Glauber dynamics of a lattice gas on the square bilayer

Every site of the square bilayer (each site has 4 in-plane bonds and 1 interlayer bond) has a particle (●) or none (○). A configuration's weight has a factor 1/2 per in-plane bond with both ends occupied, 1/3 per interlayer bond with both ends occupied and 3/2 per particle. At rate 1 each site is redrawn given the rest. Bound the generator's least nonzero decay rate Δ, for all large periodic systems whose sides are multiples of 6 cells.

All bounds and ranges are rounded outwards (lower limits down, upper ones up). The percentage width comes from the printed bounds.

Dobrushin's bound. A one-site difference between two coupled copies heals at rate 1. It spreads to a neighbour no faster than its influence, the total variation by which it changes that neighbour's law. So Δ ≥ 1 − Σ influence. Throughout, outside neighbours are treated as independent, even if shared or adjacent, which only adds cases. A site's law, as one neighbour (the partner) changes, with one row for each value of its odds:
other neighbours | odds ●:○ without the partner | P(●) if the partner is ●, ○ | influence
in-plane bond:
in-plane ●●●, interlayer ● | 1:16 | 1/33, 1/17 | 16/561
in-plane ●●●, interlayer ○ | 3:16 | 3/35, 3/19 | 48/665
in-plane ●●○, interlayer ● | 1:8 | 1/17, 1/9 | 8/153
in-plane ●●○, interlayer ○ | 3:8 | 3/19, 3/11 | 24/209
in-plane ●○○, interlayer ● | 1:4 | 1/9, 1/5 | 4/45
in-plane ●○○, interlayer ○ | 3:4 | 3/11, 3/7 | 12/77
in-plane ○○○, interlayer ● | 1:2 | 1/5, 1/3 | 2/15
in-plane ○○○, interlayer ○ | 3:2 | 3/7, 3/5 | 6/35
interlayer bond:
in-plane ●●●● | 3:32 | 1/33, 3/35 | 64/1155
in-plane ●●●○ | 3:16 | 1/17, 3/19 | 32/323
in-plane ●●○○ | 3:8 | 1/9, 3/11 | 16/99
in-plane ●○○○ | 3:4 | 1/5, 3/7 | 8/35
in-plane ○○○○ | 3:2 | 1/3, 3/5 | 4/15
Here 1 − (4·6/35 + 1·4/15) gives Δ ≥ 1/21.

Pairs. Minus the generator is a sum H of projectors hₓ = 1 − (conditional average over site x), which commute unless adjacent, so H² ≥ H + Σ{h,h′} over bonds. Also {h,h′} ≥ −c(h + h′), with c the two sites' maximal correlation given the rest. The largest distinct values:
bond | their odds without each other | joint weights | c²
in-plane | 3:2, 3:2 | [[9,12], [12,8]] | 72²/(21·20·21·20) = 36/1225
interlayer | 3:2, 3:2 | [[3,6], [6,4]] | 24²/(9·10·9·10) = 16/225
So the largest c on each bond equals the largest influence, and this gains nothing on Dobrushin.

The coefficient of h may depend on the other sites, which h leaves alone. An exact check shows {h,h′} + ah + a′h′ ≥ 0 with these a, listed by the site's odds without its partner, for partner ●, ○:
in-plane bond: 1:16 → 0.083, 0.027; 3:16 → 0.182, 0.062; 3:8 → 0.209, 0.095; 3:4 → 0.222, 0.125; 3:2 → 0.205, 0.136; 1:8 → 0.141, 0.047; 1:4 → 0.173, 0.078; 1:2 → 0.202, 0.114
interlayer bond: 3:32 → 0.44, 0.043; 3:16 → 0.322, 0.084; 3:8 → 0.331, 0.136; 3:4 → 0.336, 0.192; 3:2 → 0.316, 0.226
Over its bonds, a site's a add up, for example, to 2·0.047 + 2·0.173 + 0.331 = 0.771 amid in-plane ●●○○, interlayer ●; 0.062 + 3·0.209 + 0.084 = 0.773 amid in-plane ●●●○, interlayer ○; 2·0.095 + 2·0.222 + 0.136 = 0.77 amid in-plane ●●○○, interlayer ○; 3·0.078 + 0.202 + 0.336 = 0.772 amid in-plane ●○○○, interlayer ●; 3·0.125 + 0.205 + 0.192 = 0.772 amid in-plane ●○○○, interlayer ○; 4·0.114 + 0.316 = 0.772 amid in-plane ○○○○, interlayer ●; 4·0.136 + 0.226 = 0.77 amid in-plane ○○○○, interlayer ○. The largest possible sum is 0.773, so Δ ≥ 0.227.

Clusters. A semidefinite program shares the products in H² among the bonds and the connected sets of k sites, so that each set's Σb{h,h′} + Σah is ≥ 0 for every boundary. Then Δ ≥ 1 − Σa, summed over the sets that contain a site.
k | shapes | boundary cases | Δ ≥ (each a constant) | Δ ≥ (each a depends on the neighbours) | unknowns in the latter | seconds
2 | 2 | 51 | 0.0476 | 0.231 | 26 | 0.05
3 | 2 | 427 | 0.0962 | 0.247 | 107 | 0.9
4 | 7 | 4042 | 0.147 | 0.259 | 299 | 54
Without the positive products of non-neighbours, k = 4 gives 0.245.

Upper bound. Δ ≤ ⟨H²⟩/⟨H⟩ for any test function. Take Σεₓuₓ, with u = 1, 0 on ●, ○ and ε alternating in sign. With dₓ = hₓuₓ, the ratio is 1 + 2Σ_bonds Re(ε*ε′)⟨dd′⟩/Σ_sites |ε|²⟨d²⟩. Each average lies between its extremes over all boundary conditions of a surrounding patch:
patch | ⟨d²⟩ | ⟨dd′⟩ in-plane | ⟨dd′⟩ interlayer | Δ ≤
10 sites (0.02 s) | 0.136 to 0.235 | 0.0161 to 0.0376 | 0.0296 to 0.0535 | 0.600
14 sites (0.03 s) | 0.143 to 0.224 | 0.0171 to 0.0348 | 0.0309 to 0.0496 | 0.557
20 sites (0.6 s) | 0.151 to 0.214 | 0.0184 to 0.0301 | 0.0325 to 0.0437 | 0.505
Per cell, the last is 1 + (−8·0.0184 − 2·0.0325)/(2·0.214). So 0.259 ≤ Δ ≤ 0.505, a width of 49% of the upper bound.